Two-sided Dirac bounds for a quark with scalar confinement

In the continuum in three dimensions (ħ = c = 1, unit mass), the radial Dirac equations are G′ + κG/r = (1 + S + E − V)F and F′ − κF/r = (1 + S − E + V)G, with V = −0.8/√(r² + 1) and S = 0.05 ln(1 + r). Bound the lowest level above −1 for κ = −1, κ = −2 and κ = 1. Errors are relative to E.

Bounds are rounded outwards (lower ones down, upper ones up). Errors come from the printed numbers.

Eliminating F shows that Q = ∫[(G′ + κG/r)²/(1 + S + E − V) + (1 + S − E + V)G²] dr vanishes on an eigenfunction. Its denominator is positive for E > −1, as V ≤ S. Completing the square with any guess y(r) for −F/G gives Q ≥ ∫(1 + y²)(L − E)G² dr, where L = V + ((1 + S)(1 − y²) + y′ − 2κy/r)/(1 + y²). So E ≥ inf L. Since Q falls as E rises, any G with Q < 0 at a trial energy puts a level below it (Talman's minimax). Averages are taken in G². From a simple start, and with coefficients from convex optimization, each step adds the term that does best and can be rounded and proved in interval arithmetic, with near ties going to the shorter formula. A few of the others, picked by rank, are compared with it, using unrounded and uncertified optima. The tables give L at a few radii, the lower bound's error, and the time to round and prove it. Errors are measured from the middle of a validated node count's interval.

Take κ = −1.
1. With y = 0.3, L = V + (0.91(1 + S) + 0.6/r)/1.09 ≥ 0.794, tightest at r ≈ 1.7.
2. Adding r/√(4 + r²) removes 92% of the error. That gain would be 94% as large with r/(1 + r) and 44% with r e^(−r). With y = 0.06 + 0.275r/√(4 + r²), y′ + 2y/r = 0.12/r + 0.55(6 + r²)/(4 + r²)^(3/2) and L ≥ 0.851, tightest at r ≈ 1.0 and 3.1.
3. Adding r e^(−5r) removes 56% of the error. That gain would be 94% as large with 1/(1 + r) and 8.2% with r/(4 + r²). With y = 0.05 + 0.2825r/√(4 + r²) − 0.38r e^(−5r), y′ + 2y/r = 0.1/r + 0.565(6 + r²)/(4 + r²)^(3/2) + 0.38(5r − 3)e^(−5r) and L ≥ 0.8536, tightest at r ≈ 1.1 and 3.1.
A node count gives 0.8556807 < E < 0.8556808.
step | L(0.4) | L(1.2) | L(2.3) | L(3.8) | L(6) | error | time
1 | 1.482 | 0.814 | 0.805 | 0.842 | 0.876 | 7.2% | 20 ms
2 | 0.9383 | 0.8522 | 0.8525 | 0.8520 | 0.8618 | 0.55% | 90 ms
3 | 0.8639 | 0.8540 | 0.8548 | 0.8547 | 0.8646 | 0.24% | 0.2 s
G = r e^(−0.57r) has ⟨V + S⟩ ≈ −0.283801 and ⟨0.57²/(1.8602 + S − V)⟩ ≈ 0.143948, whose sum is below −0.1398, so E ≤ 0.8602 (0.53%). G = r e^(−0.672√(r² + 1.44)) has ⟨V + S⟩ ≈ −0.29070271 and ⟨(0.672r/√(1.44 + r²))²/(1.855739 + S − V)⟩ ≈ 0.14644128, whose sum is below −0.144261, so E ≤ 0.855739 (0.0068%). The Schrödinger equation gives about 0.8699, rest mass included, which these bounds exclude even without the node count.

Take κ = −2.
1. With y = 0.23, L = V + (0.9471(1 + S) + 0.92/r)/1.0529 ≥ 0.996, tightest at r ≈ 4.0.
2. Adding r/(2 + r) removes 92% of the error. That gain would be 93% as large with e^(−0.5r). With y = 0.09 + 0.1888r/(2 + r), y′ + 4y/r = 0.36/r + 0.3776(5 + 2r)/(2 + r)² and L ≥ 1.00612, tightest at r ≈ 2.6 and 6.9.
3. Adding r e^(−2r) removes 77% of the error. That gain would be 98% as large with r/√(25 + r²). With y = 0.087 + 0.19056r/(2 + r) − 0.13r e^(−2r), y′ + 4y/r = 0.348/r + 0.38112(5 + 2r)/(2 + r)² + 0.13(2r − 5)e^(−2r) and L ≥ 1.00683, tightest at r ≈ 1.7, 3.2 and 5.8.
A node count gives 1.0070394 < E < 1.0070395.
step | L(1) | L(2.9) | L(4.7) | L(7.1) | L(10) | error | time
1 | 1.239 | 1.001 | 0.997 | 1.005 | 1.015 | 1.1% | 30 ms
2 | 1.0604 | 1.00621 | 1.00644 | 1.00613 | 1.00688 | 0.091% | 0.1 s
3 | 1.01442 | 1.00684 | 1.00686 | 1.00692 | 1.00789 | 0.021% | 0.3 s
G = r² e^(−0.49r) has ⟨V + S⟩ ≈ −0.0978138 and ⟨0.49²/(2.00762 + S − V)⟩ ≈ 0.1054265, whose sum is below 0.00762, so E ≤ 1.00762 (0.058%). G = r^2.27 e^(−0.56r) has ⟨V + S⟩ ≈ −0.10073305 and ⟨(0.27/r − 0.56)²/(2.00706 + S − V)⟩ ≈ 0.10779270, whose sum is below 0.00706, so E ≤ 1.00706 (0.0020%).

Take κ = 1.
1. With y = −1.079/r + 0.18, y′ − 2y/r = 3.237/r² − 0.36/r and L ≥ 0.979, tightest at r ≈ 0 and 3.5.
2. Adding r/(1 + r) removes 94% of the error. That gain would be 99% as large with r/√(25 + r²). With y = −0.86/r − 0.495 + 0.767r/(1 + r), y′ − 2y/r = 2.58/r² + 0.99/r − 0.767(1 + 2r)/(1 + r)² and L ≥ 0.9977, tightest at r ≈ 1.5 and 4.8.
3. Adding r/(5 + r) removes 91% of the error. That gain would be 95% as large with e^(−0.2r). With y = −1.01/r − 0.178 + 0.339r/(1 + r) + 0.13936r/(5 + r), y′ − 2y/r = 3.03/r² + 0.356/r − 0.339(1 + 2r)/(1 + r)² − 0.13936(5 + 2r)/(5 + r)² and L ≥ 0.99882, tightest at r ≈ 3.0 and 6.9.
A node count gives 0.99893518 < E < 0.99893520.
step | L(1) | L(2.5) | L(4.3) | L(6.6) | L(10) | error | time
1 | 1.135 | 0.991 | 0.982 | 1.001 | 1.025 | 2.0% | 70 ms
2 | 1.0049 | 0.9987 | 0.9978 | 0.9985 | 1.0022 | 0.12% | 0.2 s
3 | 0.99890 | 0.99887 | 0.99887 | 0.99883 | 0.99910 | 0.012% | 0.4 s
G = r² e^(−0.53r) has ⟨V + S⟩ ≈ −0.1144429 and ⟨(3/r − 0.53)²/(1.99921 + S − V)⟩ ≈ 0.1136487, whose sum is below −0.00079, so E ≤ 0.99921 (0.028%). G = r^2.17 e^(−0.574r) has ⟨V + S⟩ ≈ −0.115107771 and ⟨(3.17/r − 0.574)²/(1.998943 + S − V)⟩ ≈ 0.114049733, whose sum is below −0.001057, so E ≤ 0.998943 (0.00078%).

Without the node counts, the best bounds above put E(−2) − E(−1) between 0.1510 and 0.1535, and E(1) − E(−2) between −0.00824 and −0.00788, which fixes the sign of this spin–orbit splitting.